Glauber dynamics of the Blume–Capel model on the Lieb lattice

Every site of the Lieb lattice (each corner site has 4 neighbours; each edge site has 2 neighbours) has a spin +, 0 or −. A configuration's weight has a factor 3/5 per bond that is ++ or −− (its inverse if +−) and 2 per nonzero spin. At rate 1 each site is redrawn given the rest. Bound the generator's least nonzero decay rate Δ, for all large periodic systems whose sides are multiples of 6 cells.

All bounds and ranges are rounded outwards (lower limits down, upper ones up). The percentage width comes from the printed bounds.

Dobrushin's bound. A one-site difference between two coupled copies heals at rate 1. It spreads to a neighbour no faster than its influence, the total variation by which it changes that neighbour's law. So Δ ≥ 1 − Σ influence. Throughout, outside neighbours are treated as independent, even if shared or adjacent, which only adds cases. A site's law, as one neighbour (the partner) changes, with one row for each value of its odds, up to symmetry:
other neighbours | odds +:0:− without the partner | odds if the partner is +, 0, − | influence (decimals rounded up)
corner site:
+0− | 2:1:2 | 18:15:50, 2:1:2, 50:15:18 | 32/83
++− | 18:15:50 | 162:225:1250, 18:15:50, 2:1:2 | 2976/8185
++0 | 162:225:1250 | 1458:3375:31250, 162:225:1250, 18:15:50 | 0.2637
+++ | 1458:3375:31250 | 13122:50625:781250, 1458:3375:31250, 162:225:1250 | 0.1610
edge site:
0 | 2:1:2 | 18:15:50, 2:1:2, 50:15:18 | 32/83
+ | 18:15:50 | 162:225:1250, 18:15:50, 2:1:2 | 2976/8185
Here weighting corner and edge sites 7:5 multiplies each term by the neighbour's weight over the site's, and 1 − max((20/7)·32/83, (14/5)·32/83) is about −0.10, so it fails.

Pairs. Minus the generator is a sum H of projectors hₓ = 1 − (conditional average over site x), which commute unless adjacent, so H² ≥ H + Σ{h,h′} over bonds. Also {h,h′} ≥ −c(th + h′/t) for any t > 0, with c the two sites' maximal correlation given the rest. The largest distinct values:
their odds without each other | joint weights | c²
2:1:2, 2:1:2 | [[36,30,100], [30,15,30], [100,30,36]] | 1024/6889
So the largest c equals the largest influence, and this gains nothing on Dobrushin.

The coefficient of h may depend on the other sites, which h leaves alone. An exact check shows {h,h′} + ah + a′h′ ≥ 0 with these a, listed by the site's odds without its partner, for partner +, 0, −:
corner site: 1458:3375:31250 → 0.238, 0.26, 0.03; 162:225:1250 → 0.23, 0.169, 0.151; 18:15:50 → 0.307, 0.221, 0.238; 2:1:2 → 0.29, 0.238, 0.29; 50:15:18 → 0.238, 0.221, 0.307; 1250:225:162 → 0.151, 0.169, 0.23; 31250:3375:1458 → 0.03, 0.26, 0.238
edge site: 18:15:50 → 0.475, 0.399, 0.475; 2:1:2 → 0.551, 0.475, 0.551; 50:15:18 → 0.475, 0.399, 0.475
Over its bonds, a site's a add up, for example, to 0.151 + 0.221 + 2·0.29 = 0.952 amid ++0− (corner); 2·0.238 + 2·0.238 = 0.952 amid ++−− (corner); 2·0.29 + 0.221 + 0.151 = 0.952 amid +0−− (corner); 0.29 + 3·0.221 = 0.953 amid 000− (corner); 2·0.475 = 0.95 amid ++ (edge); 0.399 + 0.551 = 0.95 amid +0 (edge); 0.475 + 0.475 = 0.95 amid +− (edge); 0.551 + 0.399 = 0.95 amid 0− (edge). The largest possible sum is 0.953, so Δ ≥ 0.047.

Clusters. A semidefinite program shares the products in H² among the bonds and the connected sets of k sites, so that each set's Σb{h,h′} + Σah is ≥ 0 for every boundary. Then Δ ≥ 1 − Σa, summed over the sets that contain a site.
k | shapes | boundary cases | Δ ≥ (each a constant) | Δ ≥ (each a depends on the neighbours) | unknowns in the latter | seconds
2 | 1 | 21 | fails (≈ −0.090) | 0.0504 | 30 | 0.04
3 | 2 | 79 | fails (≈ −0.025) | 0.0879 | 100 | 1
Without the positive products of non-neighbours, k = 3 gives 0.0682.

Upper bound. Δ ≤ ⟨H²⟩/⟨H⟩ for any test function. Take Σεₓuₓ, with u = 1, 0, −1 on +, 0, − and ε alternating in sign, of size 3:2 on corner and edge sites. With dₓ = hₓuₓ, the ratio is 1 + 2Σ_bonds Re(ε*ε′)⟨dd′⟩/Σ_sites |ε|²⟨d²⟩. Each average lies between its extremes over all boundary conditions of a surrounding patch:
patch | ⟨d²⟩ corner | ⟨d²⟩ edge | ⟨dd′⟩ | Δ ≤
6 sites (0.02 s) | 0.381 to 0.516 | 0.531 to 0.671 | 0.125 to 0.174 | 0.401
10 sites (0.04 s) | 0.405 to 0.505 | 0.566 to 0.638 | 0.136 to 0.171 | 0.324
12 sites (0.2 s) | 0.417 to 0.499 | 0.57 to 0.634 | 0.14 to 0.169 | 0.298
Per cell, the last is 1 + (−48·0.14)/(9·0.499 + 8·0.634). So 0.0879 ≤ Δ ≤ 0.298, a width of 71% of the upper bound.